Consistent marginals for the spin-2 Heisenberg chain with biquadratic exchange

Each site n ∈ ℤ has a spin Sₙ of length 2 (ħ = 1), and

H = Σₙ [Sₙ·Sₙ₊₁ + 0.5 (Sₙ·Sₙ₊₁)²].

Bound the ground-state energy per site, e, by requiring a cluster's density matrix to look translation invariant.

Gaps and percentages come from the printed, rounded numbers, unless stated otherwise.

On S₁…S₄, sharing each term equally among its copies gives

K = (1/3) (S₁·S₂ + S₂·S₃ + S₃·S₄) + (1/6) [(S₁·S₂)² + (S₂·S₃)² + (S₃·S₄)²],

whose translates add up to H. The lowest sectors of K begin at 0.79516 for total spin 0 (5 multiplets), 0.901 for 1 (12), 1.048 for 2 (16), 0.915 for 3 (17), 0.799 for 4 (15) and 0.856 for 5 (10). So e ≥ 0.7951 (bounds are verified and rounded outwards). Averaged over translations, the true state has the same reduced density matrix (marginal) on S₁S₂S₃ and S₂S₃S₄, and minimizing ⟨K⟩ under that condition raises the bound to 0.8737. To see what matters, each row below requires one more operator to have the same mean on all its copies in the cluster. Each was picked for its gain and simplicity, from up to 13 tried at that step. Any last rows that gained almost nothing are left out.

operator | copies' means in the previous optimal density matrix | e ≥ | part of the full gain so far | lost if only this row is dropped (from unrounded values)
(Sₙ·Sₙ₊₁)² | 2.06, 5.35, 2.06 | 0.8559 | 77% | 45%
Sₙ·Sₙ₊₁ | −0.97, −0.76, −0.97 | 0.8584 | 81% | 19%
{Sₙ₊₁·Sₙ, Sₙ·Sₙ₊₂} (anticommutator) | −4.07, −1.95 | 0.8657 | 90% | 17%
Sₙ·Sₙ₊₂ | −2.19, −1.65 | 0.8716 | 97% | 8%

The multipliers of these conditions add terms that cancel between translates. Rounded, they give the certificate

K′ = 0.11 S₁·S₂ + 0.66 S₂·S₃ + 0.23 S₃·S₄ + 0.12 (S₁·S₂)² + 0.27 (S₂·S₃)² + 0.11 (S₃·S₄)² − 0.02 {S₂·S₁, S₁·S₃} + 0.02 {S₃·S₂, S₂·S₄} − 0.03 S₁·S₃ + 0.03 S₂·S₄.

The lowest sectors of K′ begin at 0.86963 for total spin 0, 0.957 for 1, 1.092 for 2, 0.943 for 3, 0.873 for 4 and 0.86898 for 5. So e ≥ 0.8689. The last row's 0.8716 uses the multipliers before rounding, and the full 0.8737 uses all the conditions, in separate certificates.

Matrix-product states of bond dimension χ give e ≤ 1.468 (χ = 2), 1.233 (χ = 4), 1.201 (χ = 8), 1.193 (χ = 16) and 1.184 (χ = 32). The best product state found has 3.000, so the correlation energy is about 1.816. The table's three lower bounds impose no condition, equal means for the terms of H, and equal marginals. The gap from the third to 1.184 is given relative to the correlation energy.

cluster | states | no condition | terms of H | marginals | gap | time
S₁S₂ | 25 | 0 | 0 | 0 | 65% | 0.03 s
S₁S₂S₃ | 125 | 0.587 | 0.587 | 0.587 | 33% | 0.1 s
S₁…S₄ | 625 | 0.7951 | 0.8584 | 0.8737 | 17% | 0.3 s
S₁…S₅ | 3125 | 0.907 | 0.975 | 1.065 | 6.6% | 1 s

Hence 1.065 ≤ e ≤ 1.184. The lower bound comes from the marginals on S₁…S₅, by a separate certificate that is not printed. On S₁…S₅, operators outside H close 43% of the gap left at 0.975.

uncertified mean | optimum on 4 spins | on 5 | trial state
Sₙ·Sₙ₊₁ | −0.884 | −1.131 | −1.180
(Sₙ·Sₙ₊₁)² | 3.515 | 4.393 | 4.729
{Sₙ₊₁·Sₙ, Sₙ·Sₙ₊₂} | 3.466 | −0.913 | −6.846
Sₙ·Sₙ₊₂ | −3.885 | −1.391 | 0.737

The optimum has entropy 0.64 bits on S₁…S₄ but 2.71 on S₁S₂S₃, a drop that no translation-invariant state can have. On S₁…S₅ the drop is 0.61 bits.

With coefficient g on O = (Sₙ·Sₙ₊₁)², equal marginals within S₁…S₅ and freshly optimized trial states with χ ≤ 16 give:

g | e ≥ | e ≤ | product state | gap | ⟨O⟩ at the optimum | in the trial state
0.25 | −0.384 | −0.284 | 0.500 | 13% | 9.100 | 9.318
0.5 | 1.065 | 1.193 | 3.000 | 7.1% | 4.393 | 4.694
0.75 | 2.116 | 2.301 | 4.500 | 8.4% | 4.069 | 4.276
1 | 3.116 | 3.352 | 6.000 | 8.9% | 3.942 | 4.149
1.5 | 5.057 | 5.398 | 9.000 | 9.5% | 3.841 | 4.055